10 repelling beads joined by 9 springs into a tree

Classical beads a to j move in three dimensions. Each of the springs ab, bc, bi, bj, cd, cf, cg, ch, de has the energy r²/2, and each of the 45 pairs of beads adds 1/r, r being their distance. Springs can cross. Enclose the lowest energy E₀.

Bounds are rounded outwards (lower ones down, upper ones up), the best c down, and energies in other dimensions up. Unless stated otherwise, gaps come from the printed bounds, and shares of the gap are rounded so that they add up.

For any w > 0, 1/r ≥ m(w) − wr²/2 with m = (3/2)w^(1/3), and equality at w = 1/r³. Giving each pair a weight w leaves Σ m(w) plus a quadratic form in the positions, with the matrix Ω = L − L(w), where L is the springs' graph Laplacian and L(w) that of the weights. So Ω ⪰ 0 proves E₀ ≥ Σ m(w).

Equal weights. The degrees are 1, 4, 5, 2, 1, 1, 1, 1, 1, 1, and det(λ − L) = λ(λ − 1)⁴(λ⁵ − 14λ⁴ + 65λ³ − 114λ² + 63λ − 10). Its lowest nonzero root, 0.27666, must cover the eigenvalue 10w of L(w), so w = 0.02766 (rounded down) and E₀ ≥ 20.41.

Paths. There are 9, 17, 16, 3 pairs at graph distances D = 1, 2, 3, 4. Try w = c/D³. By Cauchy–Schwarz a pair's r² is at most D times the sum of r² along a shortest path, so it loads each spring there by c/D², shared equally among such paths. The loads, divided by c, are
bc: 1 + 7/4 + 13/9 + 3/16 = 4.3819
cd: 1 + 5/4 + 7/9 + 3/16 = 3.2153
cf cg ch: 1 + 4/4 + 4/9 = 2.4444
ab bi bj: 1 + 3/4 + 4/9 + 1/16 = 2.2569
de: 1 + 1/4 + 4/9 + 3/16 = 1.8819
Loads up to 1 keep Ω ⪰ 0, so c ≈ 0.2282. The unrounded c gives m ≈ 0.9166, 0.4583, 0.3055, 0.2292 and E₀ ≥ 21.61. Testing Ω directly allows c = 0.3551, for 25.05.

Free weights. E is convex in the Gram matrix of the beads, so its minimum in 9 dimensions is easy to find, and its unrounded distances give the best w, here rounded down.
pairs | D | r | w | m | r in 3D
ab bi bj | 1 | 1.318 | 0.436 | 1.1374 | 1.31–1.32
bc | 1 | 1.975 | 0.129 | 0.7579 | 2.00
cd | 1 | 1.623 | 0.233 | 0.9230 | 1.65
cf cg ch | 1 | 1.347 | 0.409 | 1.1134 | 1.32–1.37
de | 1 | 1.212 | 0.561 | 1.2371 | 1.21
ac ci cj | 2 | 2.916 | 0.0403 | 0.5143 | 2.94–2.96
ai aj ij | 2 | 1.907 | 0.144 | 0.7862 | 1.87–1.90
bd | 2 | 3.214 | 0.0301 | 0.4666 | 3.42
bf bg bh | 2 | 2.710 | 0.0502 | 0.5533 | 2.55–2.86
ce | 2 | 2.835 | 0.0439 | 0.5292 | 2.86
df dg dh | 2 | 2.234 | 0.0896 | 0.6712 | 2.00–2.41
fg fh gh | 2 | 2.037 | 0.118 | 0.7357 | 1.84–2.61
ad di dj | 3 | 4.042 | 0.0151 | 0.3708 | 3.97–4.42
af ag ah fi fj gi gj hi hj | 3 | 3.541 | 0.0225 | 0.4235 | 3.01–4.05
be | 3 | 4.328 | 0.0123 | 0.3463 | 4.58
ef eg eh | 3 | 3.275 | 0.0284 | 0.4576 | 3.02–3.48
ae ei ej | 4 | 5.085 | 0.0076 | 0.2949 | 4.97–5.57
Ω has the diagonal 0.146, 2.37, 3.246, 0.862, 0.275, 0.119, 0.119, 0.119, 0.146, 0.146, and exact elimination finds only the positive pivots 0.146, 0.184, 0.455, 0.418, 0.0007, 0.0009, 0.0008, 0.0005, 0.0008. So E₀ ≥ 27.97. Weights of 14 digits (<0.01 s) give 27.98, and with the best of 150 descents in 3D,
27.98 ≤ E₀ ≤ 28.14.

Relative to the upper bound, the gap is 27% with equal weights, 23% with paths, 11% with the best c and 0.57% with free weights. The relaxed optimum spans 6 dimensions (numerically), with Σx² = 28.0, 5.55, 2.08, 2.08, 1.82, 1.82 along its principal axes. The trial has Σx² = 31.3, 6.28, 5.15. Of the gap, from unrounded values, 0.1% is the quadratic form Ω, and the tangents lose 99.9%, led by the rows of fg (43.8%), af (22.5%) and df (13.3%). The best energies found in 1D (33.75) and in 2D (28.76) obey the same bound.